Four spins coupled to two boson modes

X and Z are Pauli matrices, a string is a product of them, and a₁ and a₂ annihilate bosons. Enclose the lowest eigenvalue E₀ of
  (a) H = Z₂Z₄ − 3X₁ − 3X₂ − 3X₃ − 2X₄ + a₁†a₁ + (a₁ + a₁†)(Z₁ + Z₂ + Z₃ + 2Z₄) + 4a₂†a₂ + (a₂ + a₂†)(−Z₂ + 2Z₃)
  (b) H = −2Z₂Z₄ − X₁ − X₂ − 4X₃ − X₄ + a₁†a₁ + (a₁ + a₁†)(Z₁ + 2Z₂ + 2Z₃ + Z₄) + a₂†a₂ + (a₂ + a₂†)(−Z₂ + 2Z₃)
  (c) H = Z₂Z₄ − 3X₁ − 2X₂ − 4X₃ − X₄ + a₁†a₁ + (a₁ + a₁†)(2Z₁ + Z₂ + Z₃ + Z₄) + 2a₂†a₂ + (a₂ + a₂†)(Z₂ + Z₃)
  (d) H = Z₂Z₄ − 2X₁ − 4X₂ − 2X₃ − X₄ + a₁†a₁ + (a₁ + a₁†)(Z₁ + 2Z₂ + Z₃ + Z₄) + a₂†a₂ + (a₂ + a₂†)(2Z₂ + Z₃)

Bounds are rounded outwards (lower ones down, upper ones up). Percentages come from the rounded numbers as printed.

(a) A mode of frequency ω that couples to a spin operator Q has ωa†a + (a + a†)Q = ω(a + Q/ω)†(a + Q/ω) − Q²/ω. The first term is nonnegative, and is dropped. Here Q²/ω is
  (Z₁ + Z₂ + Z₃ + 2Z₄)²/1 = 7 + 2Z₁Z₂ + 2Z₁Z₃ + 4Z₁Z₄ + 2Z₂Z₃ + 4Z₂Z₄ + 4Z₃Z₄, for a₁
  (−Z₂ + 2Z₃)²/4 = 5/4 − Z₂Z₃, for a₂
so H ≥ −33/4 + K, with K = −3Z₂Z₄ − 3X₁ − 3X₂ − 3X₃ − 2X₄ − 2Z₁Z₂ − 2Z₁Z₃ − 4Z₁Z₄ − Z₂Z₃ − 4Z₃Z₄. On any set of mutually anticommuting strings P, Σ⟨P⟩² ≤ 1, because the operator Σ⟨P⟩P has the mean Σ⟨P⟩² and squares to that same number. These inequalities can be added with weights. The weighted sets
  2 × {X₁, Z₁Z₂}
  2 × {X₁, Z₁Z₃}
  1 × {X₂, Z₂Z₃}
  1 × {X₁, Z₁Z₄}
  3 × {X₄, Z₁Z₄}
  3 × {Z₂Z₄, X₂}
  4 × {X₃, Z₃Z₄}
add up to 3⟨Z₂Z₄⟩² + 5⟨X₁⟩² + 4⟨X₂⟩² + 4⟨X₃⟩² + 3⟨X₄⟩² + 2⟨Z₁Z₂⟩² + 2⟨Z₁Z₃⟩² + 4⟨Z₁Z₄⟩² + ⟨Z₂Z₃⟩² + 4⟨Z₃Z₄⟩² ≤ 16. By Cauchy–Schwarz, with each squared coupling divided by its coefficient in that sum,
  ⟨K⟩² ≤ 16·(9/3 + 9/5 + 9/4 + 9/4 + 4/3 + 4/2 + 4/2 + 16/4 + 1 + 16/4) = 5672/15,
so E₀ ≥ −27.6957.

For an upper bound, give the spins (⟨Z⟩, ⟨X⟩) = (0.96, 0.28), (0.96, 0.28), (0.96, 0.28), (1, 0), so that ⟨Q⟩ is 4.88 for a₁ and 0.96 for a₂. A coherent state with a = −⟨Q⟩/ω adds −⟨Q⟩²/ω, and ⟨H⟩ = 0.96 − 3·0.28 − 3·0.28 − 3·0.28 − 23.8144 − 0.25·0.9216 = −25.6048.

Hence −27.6957 ≤ E₀ ≤ −25.6048, a gap of 8.2% of the trial energy's depth below the mean over all spin states with no bosons (at 0).

(b) Here Q²/ω is
  (Z₁ + 2Z₂ + 2Z₃ + Z₄)²/1 = 10 + 4Z₁Z₂ + 4Z₁Z₃ + 2Z₁Z₄ + 8Z₂Z₃ + 4Z₂Z₄ + 4Z₃Z₄, for a₁
  (−Z₂ + 2Z₃)²/1 = 5 − 4Z₂Z₃, for a₂
so H ≥ −15 + K, with K = −6Z₂Z₄ − X₁ − X₂ − 4X₃ − X₄ − 4Z₁Z₂ − 4Z₁Z₃ − 2Z₁Z₄ − 4Z₂Z₃ − 4Z₃Z₄. The weighted sets
  2 × {X₁, Z₁Z₂}
  2 × {X₃, Z₁Z₃}
  2 × {X₃, Z₂Z₃}
  1 × {X₄, Z₁Z₄}
  2 × {Z₂Z₄, X₂}
  1 × {Z₂Z₄, X₄}
  2 × {X₃, Z₃Z₄}
add up to 3⟨Z₂Z₄⟩² + 2⟨X₁⟩² + 2⟨X₂⟩² + 6⟨X₃⟩² + 2⟨X₄⟩² + 2⟨Z₁Z₂⟩² + 2⟨Z₁Z₃⟩² + ⟨Z₁Z₄⟩² + 2⟨Z₂Z₃⟩² + 2⟨Z₃Z₄⟩² ≤ 12. By Cauchy–Schwarz,
  ⟨K⟩² ≤ 12·(36/3 + 1/2 + 1/2 + 16/6 + 1/2 + 16/2 + 16/2 + 4 + 16/2 + 16/2) = 626,
so E₀ ≥ −15 − √626 ≥ −40.0200.

For an upper bound, give the spins (⟨Z⟩, ⟨X⟩) = (−1, 0), (−1, 0), (−0.96, 0.28), (−1, 0), so that ⟨Q⟩ is −5.92 for a₁ and −0.92 for a₂. Then ⟨H⟩ = −2·(−1)·(−1) − 4·0.28 − 35.0464 − 0.8464 = −39.0128.

Hence −40.0200 ≤ E₀ ≤ −39.0128, a gap of 2.6% of the trial energy's depth below the mean over all spin states with no bosons (at 0).

(c) Here Q²/ω is
  (2Z₁ + Z₂ + Z₃ + Z₄)²/1 = 7 + 4Z₁Z₂ + 4Z₁Z₃ + 4Z₁Z₄ + 2Z₂Z₃ + 2Z₂Z₄ + 2Z₃Z₄, for a₁
  (Z₂ + Z₃)²/2 = 1 + Z₂Z₃, for a₂
so H ≥ −8 + K, with K = −Z₂Z₄ − 3X₁ − 2X₂ − 4X₃ − X₄ − 4Z₁Z₂ − 4Z₁Z₃ − 4Z₁Z₄ − 3Z₂Z₃ − 2Z₃Z₄. The weighted sets
  3 × {X₁, Z₁Z₂}
  1 × {X₂, Z₁Z₂}
  4 × {X₃, Z₁Z₃}
  2 × {X₂, Z₂Z₃}
  1 × {X₃, Z₂Z₃}
  2 × {X₁, Z₁Z₄}
  2 × {X₄, Z₁Z₄}
  1 × {Z₂Z₄, X₂}
  2 × {X₃, Z₃Z₄}
add up to ⟨Z₂Z₄⟩² + 5⟨X₁⟩² + 4⟨X₂⟩² + 7⟨X₃⟩² + 2⟨X₄⟩² + 4⟨Z₁Z₂⟩² + 4⟨Z₁Z₃⟩² + 4⟨Z₁Z₄⟩² + 3⟨Z₂Z₃⟩² + 2⟨Z₃Z₄⟩² ≤ 18. By Cauchy–Schwarz,
  ⟨K⟩² ≤ 18·(1 + 9/5 + 4/4 + 16/7 + 1/2 + 16/4 + 16/4 + 16/4 + 9/3 + 4/2) = 14859/35,
so E₀ ≥ −28.6045.

For an upper bound, give the spins (⟨Z⟩, ⟨X⟩) = (−0.96, 0.28), (−0.96, 0.28), (−0.96, 0.28), (−1, 0), so that ⟨Q⟩ is −4.84 for a₁ and −1.92 for a₂. Then ⟨H⟩ = (−0.96)·(−1) − 3·0.28 − 2·0.28 − 4·0.28 − 23.4256 − 0.5·3.6864 = −26.8288.

Hence −28.6045 ≤ E₀ ≤ −26.8288, a gap of 6.6% of the trial energy's depth below the mean over all spin states with no bosons (at 0).

(d) Here Q²/ω is
  (Z₁ + 2Z₂ + Z₃ + Z₄)²/1 = 7 + 4Z₁Z₂ + 2Z₁Z₃ + 2Z₁Z₄ + 4Z₂Z₃ + 4Z₂Z₄ + 2Z₃Z₄, for a₁
  (2Z₂ + Z₃)²/1 = 5 + 4Z₂Z₃, for a₂
so H ≥ −12 + K, with K = −3Z₂Z₄ − 2X₁ − 4X₂ − 2X₃ − X₄ − 4Z₁Z₂ − 2Z₁Z₃ − 2Z₁Z₄ − 8Z₂Z₃ − 2Z₃Z₄. The weighted sets
  4 × {X₁, Z₁Z₂}
  1 × {X₁, Z₁Z₃}
  1 × {X₃, Z₁Z₃}
  7 × {X₂, Z₂Z₃}
  1 × {X₃, Z₂Z₃}
  2 × {X₄, Z₁Z₄}
  3 × {Z₂Z₄, X₂}
  2 × {X₃, Z₃Z₄}
add up to 3⟨Z₂Z₄⟩² + 5⟨X₁⟩² + 10⟨X₂⟩² + 4⟨X₃⟩² + 2⟨X₄⟩² + 4⟨Z₁Z₂⟩² + 2⟨Z₁Z₃⟩² + 2⟨Z₁Z₄⟩² + 8⟨Z₂Z₃⟩² + 2⟨Z₃Z₄⟩² ≤ 21. By Cauchy–Schwarz,
  ⟨K⟩² ≤ 21·(9/3 + 4/5 + 16/10 + 4/4 + 1/2 + 16/4 + 4/2 + 4/2 + 64/8 + 4/2) = 5229/10,
so E₀ ≥ −34.8671.

For an upper bound, give the spins (⟨Z⟩, ⟨X⟩) = (0.96, 0.28), (1, 0), (1, 0), (1, 0), so that ⟨Q⟩ is 4.96 for a₁ and 3 for a₂. Then ⟨H⟩ = 1 − 2·0.28 − 24.6016 − 9 = −33.1616.

Hence −34.8671 ≤ E₀ ≤ −33.1616, a gap of 5.1% of the trial energy's depth below the mean over all spin states with no bosons (at 0).